Onsager's bound for 60 line charges in a quartic trap

60 classical line charges (or point vortices) move in a plane, each of charge q = 1. A pair at distance r has the energy −qq′ ln r, and the trap gives each particle ρ⁴/4 − 4ρ²/2, where ρ is its distance from the centre. Enclose the lowest energy E₀.

Bounds are rounded outwards (lower ones down, upper ones up). Gaps come from the printed bounds.

Onsager's idea is to smear each charge over a disc of radius a. By Newton's theorem that can only lower the repulsions, and it adds the self-energy q²(1/8 − ½ ln a). The result is a charged fluid, whose energy is convex in its density, so it can't lie below the fluid's equilibrium.

Averaging over the disc takes ρ² to ρ² + (1/2)a² and ρ⁴ to ρ⁴ + 2a²ρ² + (1/3)a⁴. With a = 0.3 (the best in a scan by steps of 0.01), a disc in the well W = ρ⁴/4 − 4.09ρ²/2 thus has the true trap energy minus 0.0913500. In equilibrium Gauss's law puts the charge y = ρW′ = ρ⁴ − 4.09ρ² within ρ, so the fluid runs from ρ = 2.0224 to R = 3.17118, where y = 60. Its energy ∫ (−y ln ρ + W) dy is the rise of 0.1875ρ⁸ − 2.38583ρ⁶ + 6.27304ρ⁴ between them, less 1800 ln R, which is −1945.9318 with the unrounded edges and coefficients. Correcting 60 trap energies, and removing 60 self-energies of 0.726986, gives E₀ ≥ −1984.070. These other radii do worse:
a | coefficient of ρ²/2 | inner edge | outer edge | self-energy | lower bound
0.1 | −4.01 | 2.002 | 3.163 | 1.2763 | −2003.59
0.2 | −4.04 | 2.01 | 3.166 | 0.9297 | −1987.84
0.4 | −4.16 | 2.04 | 3.178 | 0.5831 | −1987.21
0.5 | −4.25 | 2.062 | 3.187 | 0.4716 | −1995.66
0.7 | −4.49 | 2.119 | 3.211 | 0.3033 | −2025.99

The best of 300 numerical descents gives −1984.070 ≤ E₀ ≤ −1983.200. Its particles lie at these ρ:
fluid | crystal | 2a | median distance to the nearest particle
2.02–3.17 | 23 at 2.42, 37 at 2.94–2.96 | 0.60 | 0.50

Overlapping discs account for 9.6% of the gap (uncertified, from unrounded values): 67 pairs within 0.60, the closest at 0.49. The rest is the smeared crystal's energy above the fluid's. Relative to Σq² = 60, the gap is 1.5%.